A relativistic kinetic energy with a quartic potential in three dimensions

(a) A particle in three dimensions has H = √(p² + M²) + V with M = 2 and V = r⁴ + r²/2 + r/2 (ħ = c = 1). Enclose its lowest energy E₀ with angular momentum ℓ = 1.
(b) As in (a), with V = r⁴ + r²/2 + r.
(c) As in (a), with V = r⁴ + r²/2 + 4r.

Bounds are rounded outwards (lower ones down, upper ones up), and Kato's constant is rounded down. Gaps and percentages come from the rounded numbers as printed.

(a) Writing ψ = rYf(r), with Y a spherical harmonic, makes f a radial function in 5 dimensions, on which |p| acts as it does there. As e^(−t|p|) preserves positivity, Barta's |p| ≥ (|p|φ)/φ holds for φ > 0. On the Poisson kernel b(b² + r²)^(−3), and on its integral over b, |p| acts as −∂/∂b. By Cauchy–Schwarz, √(p² + M²) ≥ k|p| + M√(1 − k²) for 0 ≤ k ≤ 1.

Kato's inequality has the constant π/2 > 25/16 here, so |p| ≥ (25/16)/r. With k = 4/5 and U = V + (4/5)((25/16)/r),
  r(U − 13/5) = r⁵ + r³/2 + r²/2 − 13r/5 + 5/4 = r(r − 2/3)²(r² + 4r/3 + 11/6) + (127/54)(r − 461/635)² + 3583/342900 ≥ 0
so E₀ ≥ 13/5 + 6/5 = 19/5 = 3.8.

φ = (9/16 + r²)^(−2) gives |p| ≥ 3/(9/16 + r²). With k = 4/5 and U = V + (4/5)(3/(9/16 + r²)),
  (16r² + 9)(U − 593/192) = 16r⁶ + 17r⁴ + 8r³ − 539r²/12 + 9r/2 + 3393/320 = (r − 3/4)²(16r⁴ + 24r³ + 44r² + 121r/2 + 563/32) + (335/96)(r − 9/20)² ≥ 0
so E₀ ≥ 593/192 + 6/5 = 4117/960 > 4.28.

φ = (1 + r²)^(−3) gives |p| ≥ (5 − r²)/(1 + r²). With k = 4/5 and U = V + (4/5)((5 − r²)/(1 + r²)),
  (r² + 1)(U − 129/40) = r⁶ + 3r⁴/2 + r³/2 − 141r²/40 + r/2 + 31/40 = (r − 3/4)²(r⁴ + 3r³/2 + 51r²/16 + 71r/16 + 1713/1280) + 29r/2560 + 91/4096 ≥ 0
so E₀ ≥ 129/40 + 6/5 = 177/40 > 4.42.

Upper bound. The state f = e^(−a²r²/2) has ⟨H⟩ ≤ √(5a²/2 + 4) + 35/(4a⁴) + 5/(4a²) + 4/(3√π·a), by concavity of the root. That is least near a = 2.08, and a = 2 gives E₀ ≤ √14 + 35/64 + 5/16 + 2/(3√π) < 4.98.

So 4.42 ≤ E₀ ≤ 4.98, a gap of 20% of the height above M + min V (2.87). Numerically (uncertified) E₀ ≈ 4.871. On the same scale the lower bounds 3.80, 4.28 and 4.42 miss it by 37%, 21% and 16%, and the upper by 3.8%.

(b) Kato's inequality has the constant π/2 > 25/16 here, so |p| ≥ (25/16)/r. With k = 4/5 and U = V + (4/5)((25/16)/r),
  r(U − 44/15) = r⁵ + r³/2 + r² − 44r/15 + 5/4 = (r − 2/3)²(r³ + 4r²/3 + 11r/6 + 45/16) + 17r²/432 + r/540 ≥ 0
so E₀ ≥ 44/15 + 6/5 = 62/15 > 4.13.

φ = (16/25 + r²)^(−2) gives |p| ≥ (16/5)/(16/25 + r²). With k = 4/5 and U = V + (4/5)((16/5)/(16/25 + r²)),
  (25r² + 16)(U − 17/5) = 25r⁶ + 57r⁴/2 + 25r³ − 77r² + 16r + 48/5 = (r − 2/3)²(25r⁴ + 100r³/3 + 371r²/6 + 2501r/27 + 1541/81) + 16r/81 + 4172/3645 ≥ 0
so E₀ ≥ 17/5 + 6/5 = 23/5 = 4.6.

φ = (81/100 + r²)^(−3) gives |p| ≥ (9/2 − 10r²/9)/(81/100 + r²). With k = 4/5 and U = V + (4/5)((9/2 − 10r²/9)/(81/100 + r²)),
  (100r² + 81)(U − 18/5) = 100r⁶ + 131r⁴ + 100r³ − 7351r²/18 + 81r + 342/5 = (r − 3/4)²(100r⁴ + 150r³ + 1199r²/4 + 1861r/4 + 69625/576) + 235r/384 + 2083/5120 ≥ 0
so E₀ ≥ 18/5 + 6/5 = 24/5 = 4.8.

Upper bound. The state f = e^(−a²r²/2) has ⟨H⟩ ≤ √(5a²/2 + 4) + 35/(4a⁴) + 5/(4a²) + 8/(3√π·a), by concavity of the root. That is least near a = 2.14, and a = 2 gives E₀ ≤ √14 + 35/64 + 5/16 + 4/(3√π) < 5.36.

So 4.80 ≤ E₀ ≤ 5.36, a gap of 17% of the height above M + min V (3.22). Numerically (uncertified) E₀ ≈ 5.224. On the same scale the lower bounds 4.13, 4.60 and 4.80 miss it by 34%, 19% and 13%, and the upper by 4.2%.

(c) Kato's inequality has the constant π/2 > 25/16 here, so |p| ≥ (25/16)/r. With k = 4/5 and U = V + (4/5)((25/16)/r),
  r(U − 75/16) = r⁵ + r³/2 + 4r² − 75r/16 + 5/4 = (r − 1/2)²(r³ + r² + 5r/4 + 5) ≥ 0
so E₀ ≥ 75/16 + 6/5 = 471/80 > 5.88.

φ = (1/4 + r²)^(−2) gives |p| ≥ 2/(1/4 + r²). With k = 12/13 and U = V + (12/13)(2/(1/4 + r²)),
  (4r² + 1)(U − 91/16) = 4r⁶ + 3r⁴ + 16r³ − 89r²/4 + 4r + 353/208 = (r − 5/8)²(4r⁴ + 5r³ + 123r²/16 + 757r/32 + 4421/1024) + 639r/4096 + 9063/851968 ≥ 0
so E₀ ≥ 91/16 + 10/13 = 1343/208 > 6.45.

φ = (9/16 + r²)^(−3) gives |p| ≥ (15/4 − 4r²/3)/(9/16 + r²). With k = 12/13 and U = V + (12/13)((15/4 − 4r²/3)/(9/16 + r²)),
  (16r² + 9)(U − 119/20) = 16r⁶ + 17r⁴ + 64r³ − 14351r²/130 + 36r + 477/260 = r(r − 5/8)²(16r³ + 20r² + 143r/4 + 807/8) + (28897/16640)(r − 1)² + 2293r/33280 + 1631/16640 ≥ 0
so E₀ ≥ 119/20 + 10/13 = 1747/260 > 6.71.

Upper bound. The state f = e^(−a²r²/2) has ⟨H⟩ ≤ √(5a²/2 + 4) + 35/(4a⁴) + 5/(4a²) + 32/(3√π·a), by concavity of the root. That is least near a = 2.54, and a = 5/2 gives E₀ ≤ √314/4 + 28/125 + 1/5 + 64/(15√π) < 7.27.

So 6.71 ≤ E₀ ≤ 7.27, a gap of 11% of the height above M + min V (5.12). Numerically (uncertified) E₀ ≈ 7.115. On the same scale the lower bounds 5.88, 6.45 and 6.71 miss it by 24%, 13% and 7.9%, and the upper by 3.0%.